Bounds on the addition energy of a seven-site cluster with 10 bonds in the Hubbard model

The seven sites have one orbital each, and the 10 bonds are 1–2–…–7, 1–5, 2–5, 3–5 and 5–7. The Hamiltonian is H = −t Σ hᵢⱼ + Σ εᵢnᵢ + U Σ nᵢ↑nᵢ↓, where hᵢⱼ = Σσ (c†ᵢσ cⱼσ + h.c.) hops along a bond. Here t = 1 and U = 6, so energies are in units of t. The site energy εᵢ is −3 on sites 6 and 7, and 0 elsewhere.

E(N) is the lowest energy of this finite lattice model with N electrons and any spin. We bound Δ = E(6) + E(4) − 2E(5).

Bounds are rounded outwards (lower ones down, upper ones up). Differences and percentages come from the printed numbers.

The one-electron levels are −4.606, −2.583, −2, −0.618, 0.497, 1.618 and 1.692, so five free electrons leave an open shell, with one in the orbital at −2. Site by site, the frontier orbital is (0, 0, 0, 0, 0, 0.71, −0.71) at −2.

energy | N = 4 | N = 5 | N = 6 | second difference
free electrons | −14.378 | −16.378 | −18.378 | 0.000
least interaction energy | 0 | 0 | 0 | 0
best determinant found (upper bounds) | −11.317 | −11.212 | −10.376 | 0.731
Lanczos vector (upper bounds) | −12.176 | −12.213 | −11.482 | 0.768

The Lanczos vectors have spins 0, 1/2 and 0. To prove Δ > 0, lower bounds on E(4) and E(6) must add up to more than 2×(−12.213) = −24.426. For each N we minimize ⟨H⟩ over moments for which ⟨A†B⟩ is a positive semidefinite matrix and ⟨A†(Σnᵢ − N)⟩ = 0, averaging over the four permutations of the sites that preserve H, and verify the dual solution in interval arithmetic. For N = 5 every multiplet has a member with total Sᶻ = ½, so that is fixed too. Operators that lead to an impossible sector are set to annihilate the state. Rung 0 draws A and B from 1, cᵢσ, nᵢ, nᵢ↑nᵢ↓, cᵢ↑cᵢ↓ and the spins Sᵢ, and each later rung adds a family, all together with adjoints, spin-rotated images and i ↔ j.

rung | added | most moments | seconds | E(4) ≥ | E(5) ≥ | E(6) ≥ | Δ ≥ | Δ ≤
0 | – | 133 | 0.09 | −14.379 | −15.158 | −15.776 | −5.729 | 6.658
1 | nᵢ↓cᵢ↑ on the 7 sites | 187 | 0.1 | −12.449 | −12.804 | −12.426 | −0.449 | 1.950
2 | Sᶻᵢcⱼ↑ + S⁻ᵢcⱼ↓ on the 10 bonds | 469 | 0.3 | −12.210 | −12.338 | −11.733 | 0.483 | 1.018
3 | Sᶻᵢcₖ↑ + S⁻ᵢcₖ↓ on the 11 pairs i, k two bonds apart | 901 | 1.1 | −12.196 | −12.284 | −11.617 | 0.613 | 0.910
4 | nᵢcⱼ↑ on the 10 bonds | 1361 | 3.2 | −12.182 | −12.246 | −11.562 | 0.682 | 0.834
5 | Sᶻᵢ(nⱼ↓ − ½)cⱼ↑ + S⁻ᵢ(nⱼ↑ − ½)cⱼ↓ on the 10 bonds | 2032 | 9.6 | −12.179 | −12.227 | −11.513 | 0.734 | 0.796
6 | three-site density matrices, ρ ⪰ 0 on the 17 connected triples | 2517 | 17 | −12.177 | −12.218 | −11.493 | 0.756 | 0.778
7 | c†ᵢσ cⱼσ′ and cᵢσ cⱼσ′ on the 10 bonds | 2645 | 19 | −12.177 | −12.218 | −11.493 | 0.756 | 0.778

Rung 2 is the first to prove Δ > 0. By the last, five electrons are favoured over both 4 and 6 for every chemical potential between −12.213 + 12.177 = −0.036 and −11.493 + 12.213 = 0.720. Rung 6 shows that the determinants' 0.731 is too low. The last brackets on the three energies are 0.001, 0.005 and 0.011 wide, which makes that on Δ 0.022 wide, or 2.9% of the trial states' |Δ|.

Rung 7 gives these bounds when it is told less about the sector.

rung 7 with | E(4) ≥ | E(5) ≥ | E(6) ≥ | Δ ≥ | Δ ≤
no condition on Sᶻ | −12.177 | −12.223 | −11.493 | 0.756 | 0.788
only ⟨Σnᵢ⟩ = N | −12.177 | −12.224 | −11.493 | 0.756 | 0.790

These are some of the last rung's uncertified moments, with the symmetry-averaged trial states' in brackets.

moment | N = 4 | N = 5 | N = 6
⟨n₁⟩ | 0.311 (0.311) | 0.663 (0.664) | 0.880 (0.881)
⟨n₂⟩ | 0.460 (0.460) | 0.576 (0.575) | 0.829 (0.830)
⟨n₅⟩ | 0.542 (0.541) | 0.594 (0.593) | 0.642 (0.639)
⟨n₆⟩ | 0.958 (0.958) | 0.964 (0.964) | 0.971 (0.969)
Σ⟨nᵢ↑nᵢ↓⟩ | 0.171 (0.171) | 0.222 (0.222) | 0.313 (0.311)

Around other electron numbers, rung 6 gives:

N | E(N) ≥ | E(N) ≤ | Δ ≥ | trial Δ | Δ ≤
2 | −8.257 | −8.256 | – | – | –
3 | −10.410 | −10.409 | 0.384 | 0.386 | 0.388
4 | −12.177 | −12.176 | 1.724 | 1.730 | 1.732
5 | −12.218 | −12.213 | 0.756 | 0.768 | 0.778
6 | −11.493 | −11.482 | 0.898 | 0.924 | 0.946
7 | −9.848 | −9.827 | 1.469 | 1.623 | 1.665
8 | −6.692 | −6.549 | 0.564 | 0.662 | 0.948
9 | −2.686 | −2.609 | – | – | –